Ising model on the stuffed kagome lattice, with J₁, J₁′, J₂′ and Y

The infinite stuffed kagome lattice consists of the integer points (x, y), of type A where x and y are both even and B elsewhere, with metric R² = x² + xy + y². Each site has a spin σ = ±1, and H = Σ J σᵢσⱼ + Σ Y σᵢσⱼσₖσₗ, counting each pair once, with couplings labelled by symmetry class. Y acts on every image of the rhombus (0,0), (1,0), (−1,1), (0,1) (3/2 per site).

class | R² | example | pairs per site
1 | 1 | (0,0) to (1,0), A–B | 3/2
1′ | 1 | (1,0) to (0,1), B–B | 3/2
2′ | 3 | (−1,0) to (0,1), B–B | 3/2

Bound the ground-state energy per site, E₀, for (J₁, J₁′, J₂′, Y) = (4, 1, 4, 1), (5, 4, 1, −1), (4, 3, −2, −1) and (−6, 4, −2, 1).

With spatial averages C = ⟨σᵢσⱼ⟩ and U = ⟨σᵢσⱼσₖσₗ⟩, the energy per site is E = (3/2)J₁C₁ + (3/2)J₁′C₁′ + (3/2)J₂′C₂′ + (3/2)YU. An inequality that holds in every state of a small cluster can be averaged over all the cluster's symmetry images. That makes it a linear constraint on these moments in any configuration, periodic or not. Below, a, b, c, … are the values on a cluster's sites, in order, and brackets give the classes of their pairs. Each step adds a constraint that the last optimum violates, and minimizes E again. The steps were picked from a wider search, with the final certificate known.

For (4, 1, 4, 1), E = 6C₁ + (3/2)C₁′ + 6C₂′ + (3/2)U. Term by term, E ≥ −15 at the moments (C₁, C₁′, C₂′, U) = (−1, −1, −1, −1).
On the triangle a (−1,0), b (0,0), c (0,1) [ab, bc in class 1; ac in 2′], ⟨(a+b+c)²⟩ = 3 + 4C₁ + 2C₂′ ≥ 1, as the sum is odd, so L₁ = 1 + 2C₁ + C₂′ ≥ 0. It was −2 at the last optimum; now linear programming gives E ≥ −9 at (0, −1, −1, −1).
On the equilateral triangle a (1,−1), b (−1,0), c (0,1) [all pairs in class 2′], (a+b+c)² ≥ 1 gives L₂ = 1 + 3C₂′ ≥ 0. It was −2; now E ≥ −7 at (−1/3, −1, −1/3, −1).
On (0,0), (1,0), (0,1) [ab, ac in 1; bc in 1′], (a+b+c)² ≥ 1 gives L₃ = 1 + 2C₁ + C₁′ ≥ 0. It was −2/3; now E ≥ −6 at (−1/3, −1/3, −1/3, −1).
On the rhombus a (0,0), b (1,0), c (−1,1), d (0,1) [ab, ac, ad in 1; bd, cd in 1′; bc in 2′; abcd in U], ⟨(1−a)(1−b)(1−c)(1−d) + (1+a)(1+b)(1+c)(1+d)⟩ = 2 + 6C₁ + 4C₁′ + 2C₂′ + 2U, so L₄ = 1 + 3C₁ + 2C₁′ + C₂′ + U ≥ 0. It was −2; now E ≥ −9/2 at (−1/3, 2/3, −1/3, −1).
On (1,0), (−1,1), (0,1) [ac, bc in 1′; ab in 2′], (a+b−c)² ≥ 1 gives L₅ = 1 − 2C₁′ + C₂′ ≥ 0. It was −2/3; now E ≥ −4 at (−1/3, 1/3, −1/3, −1/3).
The certificate is E + 4 = (3/4)L₁ + L₂ + (3/2)L₄ + (3/4)L₅, in which no term is negative. From above, a search of periodic cells suggests σ = −1 only at (0,0), (1,2), (0,3), (1,3), with periods (2,0), (−2,4) (8-site cell). Per cell 8 of 12, 4 of 12 and 8 of 12 pairs are antiparallel, which matches the optimum, so E₀ = −4.
Relative to the ordering energy (a uniformly random configuration’s energy minus this one’s), 4, the gap went 275%, 125%, 75%, 50%, 13%, 0, and dropping one constraint reopens it to 13% (L₁), 50% (L₂), 50% (L₄) or 13% (L₅). For general couplings the multipliers are (3J₁ − 9Y)/4 on L₁, (J₁′ + 2J₂′ − J₁ − Y)/4 on L₂, 3Y/2 on L₄ and (6Y − 3J₁′)/4 on L₅. Varying Y alone, the proof holds for 1/2 ≤ Y ≤ 4/3. Below 1/2 the structure is beaten by σ = −1 only where y ≡ 0 mod 2 (4-site cell), with moments (−1/3, −1/3, −1/3, 1).

For (5, 4, 1, −1), E = (15/2)C₁ + 6C₁′ + (3/2)C₂′ − (3/2)U. With L₁ to L₅, E ≥ −15/2 at (0, −1, 0, 1).
On (1,0), (0,1), (1,1) [all pairs in class 1′], (a+b+c)² ≥ 1 gives L₆ = 1 + 3C₁′ ≥ 0. It was −2; now E ≥ −13/2 at (−1/3, −1/3, −1/3, 1).
The certificate is E + 13/2 = (1/2)L₂ + (15/4)L₃ + (3/4)L₆ + (3/2)(1 − U). Take σ = −1 only where y ≡ 0 mod 2 (4-site cell). Per cell 4 of 6, 4 of 6 and 4 of 6 pairs are antiparallel, which matches the optimum, so E₀ = −13/2.
Relative to the ordering energy, 13/2, the gap went 15%, 0, and dropping one constraint reopens it to 21% (L₃) or 15% (L₆). Dropping just L₂ costs nothing. As C₁ = −1/3 + (1/2)L₃ − (1/6)L₆, any configuration within ε of E₀ has −1/3 − (2/9)ε ≤ C₁ ≤ −1/3 + (2/15)ε.

For (4, 3, −2, −1), E = 6C₁ + (9/2)C₁′ − 3C₂′ − (3/2)U. With L₁ to L₆, E ≥ −8 at (−1/3, −1/3, 1, 1).
On the rhombus a (0,0), b (1,0), c (−1,1), d (0,1), add these lines, whose means follow the arrows:
  ad → C₁
  −bc → −C₂′
  −abcd → −U
Over 2⁴ states the least sum is −1, so L₇ = 1 + C₁ − C₂′ − U ≥ 0. It was −4/3; now E ≥ −6 at (−1/3, −1/3, 1, −1/3).
The certificate is E + 6 = (9/4)L₃ + (3/4)L₆ + (3/2)L₇ + (3/2)(1 − C₂′). Take σ = −1 only at (0,0), (2,0), (0,1), (3,1), (0,2), (1,2), with periods (2,2), (−2,4) (12-site √3×√3 cell). Per cell 12 of 18, 12 of 18 and 0 of 18 pairs are antiparallel, which matches the optimum, so E₀ = −6.
Relative to the ordering energy, 6, the gap went 33%, 0, and dropping one constraint reopens it to 25% (L₆) or 33% (L₇). Dropping just L₃ costs nothing. In this structure (0,2) and (0,0) and their periodic copies can each change at no cost, and no two share a term, so the residual entropy is at least (1/6) ln 2 per site.

For (−6, 4, −2, 1), E = −9C₁ + 6C₁′ − 3C₂′ + (3/2)U. With L₁ to L₇, E ≥ −31/2 at (1, −1/3, 1, −1).
On the sites of L₃, (b+c−a)² ≥ 1 gives L₈ = 1 − 2C₁ + C₁′ ≥ 0. It was −4/3; now E ≥ −19/2 at (1/3, −1/3, 1, −1).
On the sites of L₇, add:
  −ad → −C₁
  −bc → −C₂′
  abcd → U
Over 2⁴ states the least sum is −1, so L₉ = 1 − C₁ − C₂′ + U ≥ 0. It was −4/3; now E ≥ −15/2 at (1/3, −1/3, 1, 1/3).
The certificate is E + 15/2 = (3/4)L₆ + (15/4)L₈ + (3/2)L₉ + (3/2)(1 − C₂′). Take σ = +1 only at (0,1), (3,1), (1,2), with periods (2,2), (−2,4) (12-site √3×√3 cell). Per cell 6 of 18, 12 of 18 and 0 of 18 pairs are antiparallel, which matches the optimum, so E₀ = −15/2.
Relative to the ordering energy, 15/2, the gap went 107%, 27%, 0, and dropping one constraint reopens it to 20% (L₆), 67% (L₈) or 27% (L₉). The simpler choice of σ = +1 only at (0,1), with periods (2,0), (0,2) (4-site cell) has moments (1/3, −1/3, −1/3, −1), so the certificate's nonzero term is 1 − C₂′ = 4/3, and it lies (3/2)·(4/3) = 2 above the lower bound.

The searches whose results were kept took 0.6 s.